The magnetization curve of a spin-½ Heisenberg strip with four sites, one triangle, one square and one pendant spin per cell

Each cell n ∈ ℤ has spins aₙ, bₙ, cₙ and dₙ of length ½ (ħ = 1), and

H = H₀ − h Sᶻ_total, with H₀ = Σₙ [aₙ·bₙ + aₙ·cₙ + cₙ·aₙ₊₁ + aₙ·dₙ + dₙ·aₙ₊₁ + cₙ·cₙ₊₁].

Bound M, the ground state's Sᶻ per cell, for h ≥ 0.

Bounds on energies, M and h are rounded outwards (lower ones down, upper ones up). Widths come from the printed bounds.

Let e(h) be the ground-state energy per cell. At h = 2.1, the translates of

K = a₂·b₂ + a₂·c₂ + c₁·a₂ + a₂·d₂ + d₁·a₂ + c₁·c₂ − 2.1 aᶻ₂ − 2.1 bᶻ₂ − 1.05 cᶻ₁ − 1.05 cᶻ₂ − 1.05 dᶻ₁ − 1.05 dᶻ₂

add up to H. The lowest sectors of K begin at −2.45 for total Sᶻ = 0 (20 states), −3.353 for 1 (15), −3.79904 for 2 (6) and −2.7 for 3 (1). So e(2.1) ≥ −3.800.

Below, L ≤ e comes in the same way from clusters of up to ten spins, with the best added operator that cancels between translates. These are separate certificates, which are not printed, and L(2.1) = −3.60031 improves on the bound from K. A matrix-product state with ⟨H₀⟩ ≤ ε and magnetization m (both rounded safely) gives e ≤ U = ε − hm, rounded up. Reversing all spins shows that M ≥ 0 for h > 0. A ground state at h is a trial state at h′, so (h′ − h)M ≤ U(h) − L(h′), and the best h′ on each side gives the last column. A cluster certificate proves M = 2 for h > 3.415.

h | ε | m | U | L | proved M
0 | −1.7209 | 0.1991 | −1.7209 | −1.796 | within ±0.76
0.3 | −1.7071 | 0.6716 | −1.9085 | −1.975 | 0.37 to 0.82
0.6 | −1.6554 | 0.7836 | −2.1255 | −2.171 | 0.54 to 0.92
0.9 | −1.4966 | 1 | −2.3966 | −2.4004 | 0.75 to 1.01
1.2 | −1.4966 | 1 | −2.6966 | −2.6999 | 0.987 to 1.005
1.5 | −1.4966 | 1 | −2.9966 | −2.9999 | 0.993 to 1.007
1.8 | −1.4966 | 1 | −3.2966 | −3.3 | 0.995 to 1.013
2.1 | −1.4966 | 1 | −3.5966 | −3.60031 | 0.996 to 1.030
2.4 | −1.4966 | 1 | −3.8966 | −3.9055 | 0.99 to 1.29
2.7 | −0.7366 | 1.3005 | −4.2479 | −4.281 | 1.14 to 1.49
3 | −0.3044 | 1.4523 | −4.6613 | −4.692 | 1.26 to 1.64
3.3 | 0.4047 | 1.6757 | −5.1251 | −5.151 | 1.44 to 1.92
3.6 | 1.5 | 2 | −5.7 | −5.7 | 2

The trial energy −1.4966 − h exceeds L(0.9) by at most 0.0038 and L(2.4) by at most 0.0089, so 1 − 0.0038/(h − 0.9) ≤ M ≤ 1 + 0.0089/(2.4 − h) in between. For 1.275 ≤ h ≤ 2.025, this keeps M within 0.989 to 1.024, where 1 is 1/2 of saturation. The trial state at h = 0.9 has, averaged over n, ⟨aᶻₙ⟩ = −0.318, ⟨bᶻₙ⟩ = 0.462, ⟨cᶻₙ⟩ = 0.418, ⟨dᶻₙ⟩ = 0.438, ⟨aₙ·bₙ⟩ = −0.352, ⟨aₙ·cₙ⟩ = −0.349, ⟨cₙ·aₙ₊₁⟩ = −0.349, ⟨aₙ·dₙ⟩ = −0.325, ⟨dₙ·aₙ₊₁⟩ = −0.325 and ⟨cₙ·cₙ₊₁⟩ = 0.205.

At h = 1.8, the rows 0.9 and 2.1 give (−2.4004 + 3.2966)/0.9 ≤ M ≤ (−3.2966 + 3.60031)/0.3. That interval depends on the cluster (a run of sites in the order a₁, b₁, c₁, d₁, a₂, …) as follows.

best of up to three clusters of each length, by the sum of both L | L(0.9) | L(2.1) | M(1.8) | width, as a part of saturation | time
c₁…d₂ | −2.544 | −3.8 | 0.83 to 1.68 | 43% | 0.1 s
c₁…a₃ | −2.431 | −3.613 | 0.961 to 1.055 | 4.7% | 0.2 s
a₁…d₂ | −2.427 | −3.612 | 0.966 to 1.052 | 4.3% | 0.5 s
c₁…c₃ | −2.41 | −3.6021 | 0.985 to 1.019 | 1.7% | 2 s
first table (up to 10 spins) | −2.4004 | −3.60031 | 0.995 to 1.013 | 0.90% | 8 s

The rounded table can't prove an exactly flat plateau, but it limits how wide one can be. A state of magnetization M has ⟨H₀⟩ ≥ L + hM for every row of the first table. To be a ground state it must lie at or below every trial energy, which is possible only between the fields listed here for chosen values of M.

M | ⟨H₀⟩ ≥ | lowest h | highest h
0 | −1.796 | 0 | (−1.7071 + 1.796)/0.6716 ≤ 0.14
1 | −1.4999 | (−1.4999 + 1.6554)/(1 − 0.7836) ≥ 0.71 | (−0.7366 + 1.4999)/(1.3005 − 1) ≤ 2.55